Is there a gap in a qutrit chain with the moves 01 ↔ 02 ↔ 20, 11 ↔ 21 and 12 ↔ 22?

Each site of an infinite chain has the states |0⟩, |1⟩, |2⟩, and H = Σhᵢ, where hᵢ acts on 2 consecutive sites as 3P₁ + 2P₂ + P₃ + P₄, with orthogonal projectors on
P₁: |01⟩ − 2|02⟩ − |20⟩
P₂: 2|11⟩ − 3|21⟩
P₃: |12⟩ − |22⟩
P₄: |10⟩
Bound Δ, the infimum of the positive spectrum over all finite defects and domain walls between zero-energy states.

All bounds are rounded outwards (lower ones down, upper ones up). The percentage width comes from the printed bounds, as does the percentage after “at least”, which is rounded down.

The moves conserve the count N(1) + N(2). Up to period 3, the repeating pattern on which no term acts is 0.

Upper bounds. H maps a finite defect in such patterns only to other shapes and positions of it, and any positive level among these is at least Δ (z is the Bloch phase per step, tried at ±1). A search of hundreds of defects for low levels gave these examples:
- …000 1 000… and …000 2 000… form a closed class, which travels in steps of 1. On it 2H = [[3,−2−z], [−2−z⁻¹,5+2z+2z⁻¹]]. At z = −1 the lowest level is (2 − √2)/2 ≤ 0.2929.
- …000 120002 000… reaches more than 1000 shapes. Keeping 3, 10, 40, 200, 1000 of them, always adding the narrowest neighbour (widths up to 6, 6, 6, 9, 18), and minimizing ⟨H²⟩/⟨H⟩, which ignores zero modes, gives Δ ≤ 4.44, 1.23, 0.379, 0.124, 0.123, the last at z = −1.

On 3 sites, h₁+h₂ splits the strings on which it acts into connected classes:
001 002 010 020 200: [[1,−2,0,−1,0], [−2,4,0,2,0], [0,0,3,−2,−1], [−1,2,−2,5,2], [0,0,−1,2,1]]/2, characteristic polynomial x²(2x³ − 14x² + 27x − 13), eigenvalues 0 (×2), 0.727, 2.19, 4.08
the 10 strings connected to 011: eigenvalues 0, 0.0350, 0.0957, 0.218, 0.900, …
100: 1
110 210: [[21,−12], [−12,31]]/13, eigenvalues 1, 3
111 121 211 221: [[32,−24,−24,0], [−24,49,0,−13], [−24,0,52,−24], [0,−13,−24,49]]/26, characteristic polynomial 2197x⁴ − 15379x³ + 33800x² − 23660x + 144, eigenvalues 0.00614, 1.52, 2.05, 3.42
112 122 212 222: [[29,−13,−24,0], [−13,26,0,−13], [−24,0,49,−13], [0,−13,−13,26]]/26, characteristic polynomial 52x⁴ − 260x³ + 390x² − 182x + 1, eigenvalues 0.00556, 0.965, 1.33, 2.70

Lower bounds. Let εₘ be the least nonzero level of m consecutive terms with open ends. Terms more than 1 apart commute, so their products are ≥ 0, and ‖h‖ ≤ 3. Squaring the block and adding its translates, as Knabe did, then gives Δ ≥ (mεₘ − 3)/(m − 1), which no length below makes positive. More flexibly, a semidefinite program makes Σᵢⱼhᵢhⱼ/(m − |i − j|) − γΣhᵢ/m + Y⊗1 − 1⊗Y ≥ 0 on the block, where Y acts on the excited states of m − 1 terms, within each class of strings that they connect. Over all translates Y cancels and only distant products are missing, so H² ≥ γH and Δ ≥ γ.
m | largest matrix | εₘ ≥ | in the class of | unknowns in Y | γ | seconds
2 | 10 | 0.00556 | 112 | 4 | fails (≈ −1.4) | 0.03
3 | 28 | 0.00791 | 0111 | 75 | fails (≈ −0.055) | 0.06
4 | 76 | 0.00893 | 00111 | 738 | 0.0391 | 0.6
5 | 232 | 0.0112 | 000111 | 6607 | 0.0512 | 54

What mattered at m = 4. Each version of that inequality is limited by a worst block state (uncertified), whose products at distance 0, 1, … add up to about the best γ, in units of its energy. With Y = 0 it has 1, 9, 43, 47% of its energy on successive terms, whereas Y forces equal shares.
version | % of its energy in the leading parts of h | products by distance | γ
Y = 0 | P₁: 51, P₂: 46, P₄: 3, the rest: <1 | 2.482, −3.281, 0.017, 0.001 | none
no products beyond distance 1 | P₁: 34, P₂: 33, P₄: 20, P₃: 13 | 1.996, −2.417 | none
full | P₃: 61, P₂: 39, the rest: <1 | 1.3881, −1.3731, 0.0177, 0.0066 | 0.0391

So 0.0512 ≤ Δ ≤ 0.123, a width of 58% of the upper bound. The level ε₅ ≤ 0.0113, with 5, 5, 11, 47, 32% of its energy on successive terms, lies at least 77% below Δ: the ends put it inside the bulk gap.